Exactly solvable pieces for the SU(3) Heisenberg model on the frustrated bilayer dice lattice, J = (1, 1, 1, 1)

SU(3) spins, each with three colours, sit on the infinite frustrated bilayer dice lattice. Its 2D cell has six sites (A1, A2, B1 to B4), and B1(−1,0) is B1 shifted by (−1,0) cells. Each cell's 27 bonds form four symmetry classes:
class 1, J₁ = 1: A1–B1, A1–B1(−1,0), A1–B1(−1,1), A1–B2, A1–B2(−1,0), A1–B2(0,−1), A2–B3, A2–B3(−1,0), A2–B3(0,−1), A2–B4, A2–B4(−1,0), A2–B4(−1,1) (in a layer, making separate nets)
class 2, J₂ = 1: B1–B4, B2–B3 (rungs, making dimers)
class 3, J₃ = 1: A1–A2 (rungs, making dimers)
class 4, J₄ = 1: A1–B3, A1–B3(−1,0), A1–B3(0,−1), A1–B4, A1–B4(−1,0), A1–B4(−1,1), A2–B1, A2–B1(−1,0), A2–B1(−1,1), A2–B2, A2–B2(−1,0), A2–B2(0,−1) (diagonals between the layers, making separate nets)
H = Σ J Pᵢⱼ counts each bond once, and Pᵢⱼ swaps two sites' colours. Bound the ground-state energy per site, e.

Decimal bounds are rounded outwards (lower ones down, upper ones up). Gaps and percentages come from the printed numbers.

Let pₖ be the mean of ⟨P⟩ over class k. The classes have 2, 1/3, 1/6 and 2 bonds per site, so e = 2p₁ + (1/3)p₂ + (1/6)p₃ + 2p₄. An operator inequality on a small piece, averaged over its symmetry copies, constrains p₁, p₂, p₃ and p₄ in any state. Minimizing e under such constraints gives a lower bound. A piece's sites are numbered as listed. The sum C of all swaps within a set equals Σ (column − row) over the boxes of its Young diagram, which has at most three rows, and subsets' diagrams combine by the Littlewood–Richardson rule. Diagrams are given by row lengths, in the order of the C terms.

Single bonds allow −1 ≤ p₁, p₂, p₃, p₄ ≤ 1, so e ≥ −9/2, with the optimum p = (−1, −1, −1, −1).

Stars.
(a) On the seven-arm star {B1, A1, A2, B4, A1(1,0), A2(1,0), A1(1,−1), A2(1,−1)}, P₁₂+P₁₃+P₁₄+P₁₅+P₁₆+P₁₇+P₁₈ = C(1…8) − C(2…8) has minimum −2, at [4,3,1] [4,3] (C = 4, 6), [5,2,1] [5,2] (C = 7, 9) and [6,1,1] [6,1] (C = 12, 14), and next −1. Its bonds 1–2, 1–5, 1–7 (class 1), 1–4 (class 2) and 1–3, 1–6, 1–8 (class 4) give 3p₁ + p₂ + 3p₄ ≥ −2, which the last optimum's −7 violates.
(b) On the 13-arm star {A1, A2, B1, B2, B3, B4, B1(−1,0), B2(−1,0), B2(0,−1), B3(−1,0), B3(0,−1), B4(−1,0), B1(−1,1), B4(−1,1)}, the sum of the 13 swaps = C(1…14) − C(2…14) has minimum −2, at [7,6,1] [7,6] (C = 28, 30), [8,5,1] [8,5] (C = 31, 33), [9,4,1] [9,4] (C = 36, 38) and others, and next −1. Its six class-1, one class-3 and six class-4 bonds give 6p₁ + p₃ + 6p₄ ≥ −2, which the last optimum's −13 violates.
By (a) and (b), e = (1/3)(3p₁ + p₂ + 3p₄) + (1/6)(6p₁ + p₃ + 6p₄) ≥ −2/3 − 1/3 = −1, now at p = (−1/3, −1, 0, 0).

Simplices.
(c) On the tetrahedron {A1, A2, B2, B3}, P₁₂+P₁₃+P₁₄+P₂₃+P₂₄+P₃₄ = C(1…4) has minimum −2, at [2,1,1], and next 0, at [2,2]. Its bonds 1–3, 2–4 (class 1), 3–4 (class 2), 1–2 (class 3) and 1–4, 2–3 (class 4) give 2p₁ + p₂ + p₃ + 2p₄ ≥ −2, which the last optimum's −5/3 satisfies.
They gain nothing, as p = (−1/3, −1, 0, 0) still satisfies all 3 inequalities kept for these pieces. The others are p₁ + p₂ + p₄ ≥ −3, from equal weights on the triangle {A1, B2, B3}; and p₁ + p₃ + p₄ ≥ −3, from equal weights on the triangle {A1, A2, B3}.

Complete multipartite pieces gain nothing, as p = (−1/3, −1, 0, 0) still satisfies all 13 inequalities kept for these pieces, which aren't listed here.

Pieces with weighted inner bonds.
(d) On the 8-site piece {B1, B4, A1, A2, A1(1,0), A2(1,0), A1(1,−1), A2(1,−1)}, 5P₁₂ + 2(P₁₃+P₁₄+P₁₅+P₁₆+P₁₇+P₁₈+P₂₃+P₂₄+P₂₅+P₂₆+P₂₇+P₂₈) + P₃₄+P₅₆+P₇₈ = 2C(1…8) − 2C(3…8) + C(7,8) + C(5,6) + C(3,4) + 3C(1,2) has minimum −6, at [3,3,2] [3,2,1] [1,1] [1,1] [1,1] [1,1] (C = 0, 0, −1, −1, −1, −1), [4,2,2] [4,1,1] [2] [1,1] [1,1] [1,1] (C = 2, 3, 1, −1, −1, −1), [4,3,1] [4,2] [2] [1,1] [1,1] [1,1] (C = 4, 5, 1, −1, −1, −1) and others, and next −4. Its six class-1, one class-2, three class-3 and six class-4 bonds, counted with their weights, give 12p₁ + 5p₂ + 3p₃ + 12p₄ ≥ −6, which the last optimum's −9 violates.
The new optimum also rests on a piece of an earlier kind.
(e) On the twelve-arm star {A1, B1, B2, B3, B4, B1(−1,0), B2(−1,0), B2(0,−1), B3(−1,0), B3(0,−1), B4(−1,0), B1(−1,1), B4(−1,1)}, P₁₂+P₁₃+P₁₄+P₁₅+P₁₆+P₁₇+P₁₈+P₁₉+P₁,₁₀+P₁,₁₁+P₁,₁₂+P₁,₁₃ = C(1…13) − C(2…13) has minimum −2, at [6,6,1] [6,6] (C = 22, 24), [7,5,1] [7,5] (C = 24, 26), [8,4,1] [8,4] (C = 28, 30) and others, and next −1. Its six class-1 and six class-4 bonds give 6p₁ + 6p₄ ≥ −2, which the last optimum's −2 just meets.
By p₂ ≥ −1, (e) and (d), e = (1/18)p₂ + (2/9)(6p₁ + 6p₄) + (1/18)(12p₁ + 5p₂ + 3p₃ + 12p₄) ≥ −1/18 − 4/9 − 1/3 = −5/6, now at p = (−1/3, −1, 1, 0).

Trial states give upper bounds.
A group of n sites, antisymmetrized in n colours, has P = −1 inside. Between groups of n and m sites with s colours in common, ⟨P⟩ = s/(nm).
Colour {A1, B1(−1,0)} with 1,2, {A2, B4(−1,0)} with 2,3, {B2, B3} with 1,3, {A1(0,1), A2(0,1)} with 1,2, {B1(0,1), B4(0,1)} with 1,3 and {B2(0,1), B3(0,1)} with 1,3, and repeat by (1,0) and (1,−2). Then p₁ = (2 × (−1) + 19 × 1/4 + 3 × 1/2)/24 = 17/96, p₂ = (3 × (−1) + 1/4)/4 = −11/16, p₃ = (−1 + 1/4)/2 = −3/8 and p₄ = (23 × 1/4 + 1/2)/24 = 25/96, so e ≤ 7/12 < 0.5834.
Colour {A1, B1(−1,0), B4(−1,0)} with 1,2,3 and {A2, B2, B3} with 1,2,3, and repeat in every cell. Then p₁ = (2 × (−1) + 10 × 1/3)/12 = 1/9, p₂ = −1, p₃ = 1/3 and p₄ = (2 × (−1) + 10 × 1/3)/12 = 1/9, so e ≤ 1/6 < 0.1667.
Random colours have e = 3/2, and the second state gains 4/3 on that.

Each row keeps the pieces above it, except in the last column. Gaps run from the exact fractions above to the 1/6 of the second state, relative to that gain.
pieces added | inequalities kept for these pieces (the strongest for each left side) | e ≥ | gap | e ≥ from these and single bonds
single bonds | 8 | −4.5000 | 350% | −4.5000
stars | 25 | −1.0000 | 88% | −1.0000
simplices | 3 | −1.0000 | 88% | −3.5000
complete multipartite pieces | 13 | −1.0000 | 88% | −1.1112
pieces with weighted inner bonds | 148 | −0.8334 | 75% | −1.1112
The last column also rests on:
  p₂ + p₃ + 2p₄ ≥ −2, from equal weights on the square {A1, B1, A2, B4} (opposite corners first)
  2p₁ + p₂ + p₃ ≥ −2, from equal weights on the square {A1, B3, A2, B2} (opposite corners first)
  12p₁ + 12p₄ ≥ −4, from equal weights on the complete bipartite graph of 2 + 12 sites {A1, A2, B1, B2, B3, B4, B1(−1,0), B2(−1,0), B2(0,−1), B3(−1,0), B3(0,−1), B4(−1,0), B1(−1,1), B4(−1,1)}
  12p₁ + p₂ + 12p₄ ≥ −7, from weights 2 (1–4, 1–5, 1–6, 1–7, 2–4, 2–5, 2–6, 2–7, 3–4, 3–5, 3–6, 3–7) and 1 (2–3) on the 7-site piece {B1, B2, B3, A1, A2, A1(1,0), A2(1,0)}
  8p₁ + 2p₂ + 2p₃ + 8p₄ ≥ −4, from weights 1 (1–2, 1–5, 1–6, 1–7, 1–8, 2–5, 2–6, 2–7, 2–8, 3–4, 3–5, 3–6, 3–7, 3–8, 4–5, 4–6, 4–7, 4–8, 5–6, 7–8) on the 8-site piece {A1, A2, A1(1,0), A2(1,0), B1, B4, B2, B3}
  for simplices, e = (4/3)p₁ + (1/6)(−p₃) + (4/3)p₄ + (1/3)(2p₁ + p₂ + p₃ + 2p₄) ≥ −4/3 − 1/6 − 4/3 − 2/3 = −7/2
  for complete multipartite pieces, e = (1/6)p₂ + (1/12)(p₂ + p₃ + 2p₄) + (1/12)(2p₁ + p₂ + p₃) + (11/72)(12p₁ + 12p₄) ≥ −1/6 − 1/6 − 1/6 − 11/18 = −10/9
  for pieces with weighted inner bonds, e = (1/9)(12p₁ + p₂ + 12p₄) + (1/24)(8p₁ + 2p₂ + 2p₃ + 8p₄) + (1/36)(12p₁ + 5p₂ + 3p₃ + 12p₄) ≥ −7/9 − 1/6 − 1/6 = −10/9
Of the inequalities kept in all rows together, 177 aren't printed above, as no bound in the table needs them.

So −0.8334 ≤ e ≤ 0.1667. The second state leaves slack 0 in p₂ ≥ −1, 10/3 in (e) and 14/3 in (d). Multiplied by 1/18, 2/9 and 1/18, that is 0%, 74% and 26% of the gap of 1.

Varying J₂ alone needs no new inequality. The bound is then a broken line:
J₂ | optimal p | e ≥
0 to 5/6 | (−1/3, −2/5, 0, 0) | −2/3 − (2/15)J₂
5/6 to 2 | (−1/3, −1, 1, 0) | −1/2 − (1/3)J₂